Entropy of multiple bonds with restricted valence on the square lattice

Each edge of the infinite square lattice has a bond order from 0 to 2, and the four orders at a vertex must sum to 4, 5 or 8. All such assignments have weight 1. Bound κ = lim Z^(1/N), where Z sums these weights on a rectangle of N vertices, with the outgoing edges free. The entropy per vertex is ln κ.

Bounds are rounded outwards (lower ones down, upper ones up). Gaps and percentages come from the printed numbers.

Let λₙ and μₙ be the growth factors of Z per row on an open strip and on a cylinder, with rows of n vertices. Building Z column by column instead uses a matrix S that is symmetric, because the weights are mirror symmetric. Rayleigh's principle for S, with half of a strip as trial vector, gives κ^(n−m) ≥ λₙ/λₘ for even m < n, and tr Sⁿ gives κⁿ ≤ μₙ for even n (Calkin–Wilf).

Each growth factor is the top eigenvalue of a transfer matrix T, in which a row stands for the n edges that lead to the next. Rows equivalent under spatial symmetry form one class. Entry (i, j) sums the weights of all rows of class j that can follow one of class i. Rows that are forbidden, or that nothing can follow, are left out.

With no vertices a row is one free edge, so λ₀ = 3.
Strip of 1, on 0, 1, 2: T = [1 3 5; 3 5 5; 5 5 4] has the characteristic factor x³ − 10x² − 30x + 16, so λ₁ ≈ 12.328.
Strip of 2, on 00, 01, 02, 11, 12, 22: T = [1 4 4 5 12 9; 2 7 7 6 13 8; 2 7 10 4 11 6; 5 12 8 9 16 9; 6 13 11 8 15 7; 9 16 12 9 14 6] maps (34, 40, 36, 54, 53, 57) to (1757, 2069, 1849, 2785, 2746, 2948), so 1849/36 ≤ λ₂ ≤ 2746/53. Numerically, λ₂ ≈ 51.673.
Cylinder of 2, joined both ways round, on 00, 01, 02, 11, 12, 22: T = [1 2 0 3 4 5; 1 3 2 2 5 3; 0 2 6 0 4 0; 3 4 0 5 6 5; 2 5 4 3 5 2; 5 6 0 5 4 4] maps (25, 23, 12, 37, 28, 37) to (479, 443, 230, 705, 538, 708), so 705/37 ≤ μ₂ ≤ 443/23. Numerically, μ₂ ≈ 19.163.
Strip of 3, on 000, 001, 002, 010, 011, 012, 020, 021, 022, 101, 102, 111, 112, 121, 122, 202, 212, 222: T = [1 4 4 1 6 8 0 2 6 4 8 8 20 5 20 4 12 16; 2 6 5 3 12 13 1 8 14 4 6 10 19 10 27 2 8 15; 2 5 5 4 13 14 3 14 19 2 4 7 13 11 23 2 6 11; 1 6 8 0 2 6 0 0 2 8 20 5 20 1 10 12 16 12; 3 12 13 1 8 14 0 2 7 10 19 10 27 5 20 8 15 15; 4 13 14 3 14 19 1 7 14 7 13 11 23 8 22 6 11 12; 0 2 6 0 0 2 1 4 4 5 20 1 10 4 10 16 12 9; 1 8 14 0 2 7 2 6 6 10 27 5 20 5 13 15 15 10; 3 14 19 1 7 14 2 6 10 11 23 8 22 4 14 11 12 9; 4 8 4 8 20 14 5 20 22 4 4 12 16 16 30 1 5 12; 4 6 4 10 19 13 10 27 23 2 3 8 11 15 23 1 4 9; 8 20 14 5 20 22 1 10 16 12 16 16 30 12 30 5 12 16; 10 19 13 10 27 23 5 20 22 8 11 15 23 15 28 4 9 12; 5 20 22 1 10 16 4 10 8 16 30 12 30 9 20 12 16 13; 10 27 23 5 20 22 5 13 14 15 23 15 28 10 22 9 12 11; 4 4 4 12 16 12 16 30 22 1 2 5 8 12 18 1 3 7; 12 16 12 16 30 22 12 30 24 5 8 12 18 16 24 3 7 9; 16 30 22 12 30 24 9 20 18 12 18 16 24 13 22 7 9 9] maps (16, 20, 18, 15, 22, 23, 12, 19, 21, 23, 21, 31, 30, 28, 31, 18, 29, 33) to (3479, 4286, 3922, 3277, 4803, 4999, 2587, 4027, 4542, 5045, 4490, 6579, 6536, 6136, 6704, 3938, 6293, 7110), so 4027/19 ≤ λ₃ ≤ 5045/23. Numerically, λ₃ ≈ 216.38.
Cylinder of 3, on 000, 001, 002, 011, 012, 022, 111, 112, 122, 222: T = [1 3 0 6 6 6 4 9 12 4; 1 4 2 6 10 6 3 9 10 4; 0 2 5 3 12 4 1 8 8 5; 2 6 3 8 12 7 4 10 11 4; 1 5 6 6 13 6 3 9 10 4; 2 6 4 7 12 11 3 6 9 1; 4 9 3 12 18 9 4 12 12 4; 3 9 8 10 18 6 4 13 12 5; 4 10 8 11 20 9 4 12 11 3; 4 12 15 12 24 3 4 15 9 5] maps (28, 29, 25, 35, 32, 30, 44, 44, 45, 50) to (2009, 2082, 1798, 2490, 2307, 2140, 3158, 3189, 3246, 3604), so 2490/35 ≤ μ₃ ≤ 3189/44. Numerically, μ₃ ≈ 71.947.

Each eigenvalue lies between a Rayleigh quotient and the largest ratio (Tv)ᵢ/vᵢ of a positive vector (Collatz–Wielandt), and what follows uses those enclosures unrounded, or the exact values. The table skips some odd n, takes the best m, and gives the least gap so far in ln κ over the entropy, Δ ≈ 1.43 per vertex.
n | m | κ ≥ | κ ≤ | gap/Δ | time
1 | 0 | 4.1093 | – | – | <0.01 s
2 | 0 | 4.1502 | 4.3776 | 3.7% | <0.01 s
3 | 2 | 4.1875 | – | 3.1% | <0.01 s
4 | 2 | 4.1886 | 4.1995 | 0.18% | <0.01 s
5 | 4 | 4.1897 | – | 0.16% | <0.01 s
6 | 4 | 4.18979 | 4.19073 | 0.016% | 0.02 s
8 | 6 | 4.18983 | 4.18995 | 0.0020% | 0.1 s
10 | 8 | 4.189841 | 4.189856 | 0.00025% | 1 s
12 | 10 | 4.1898419 | 4.1898440 | 3.5×10⁻⁵% | 18 s

Parity matters here: λ₂/λ₁ = 4.1915 exceeds κ and μ₃^(1/3) = 4.159 is below κ. In ln κ, the row n = 4 lies 0.021% of Δ below the best lower bound and 0.16% above the best upper one, whereas the naive λ₄^(1/4) = 5.487 lies 19% above the upper.

Altogether 1.43266300 ≤ ln κ ≤ 1.43266351. Averaging each vertex weight independently, like Pauling, gives κ ≈ 9 × 36/81 = 4.0000, whose logarithm lies 3.2% of Δ below the lower bound.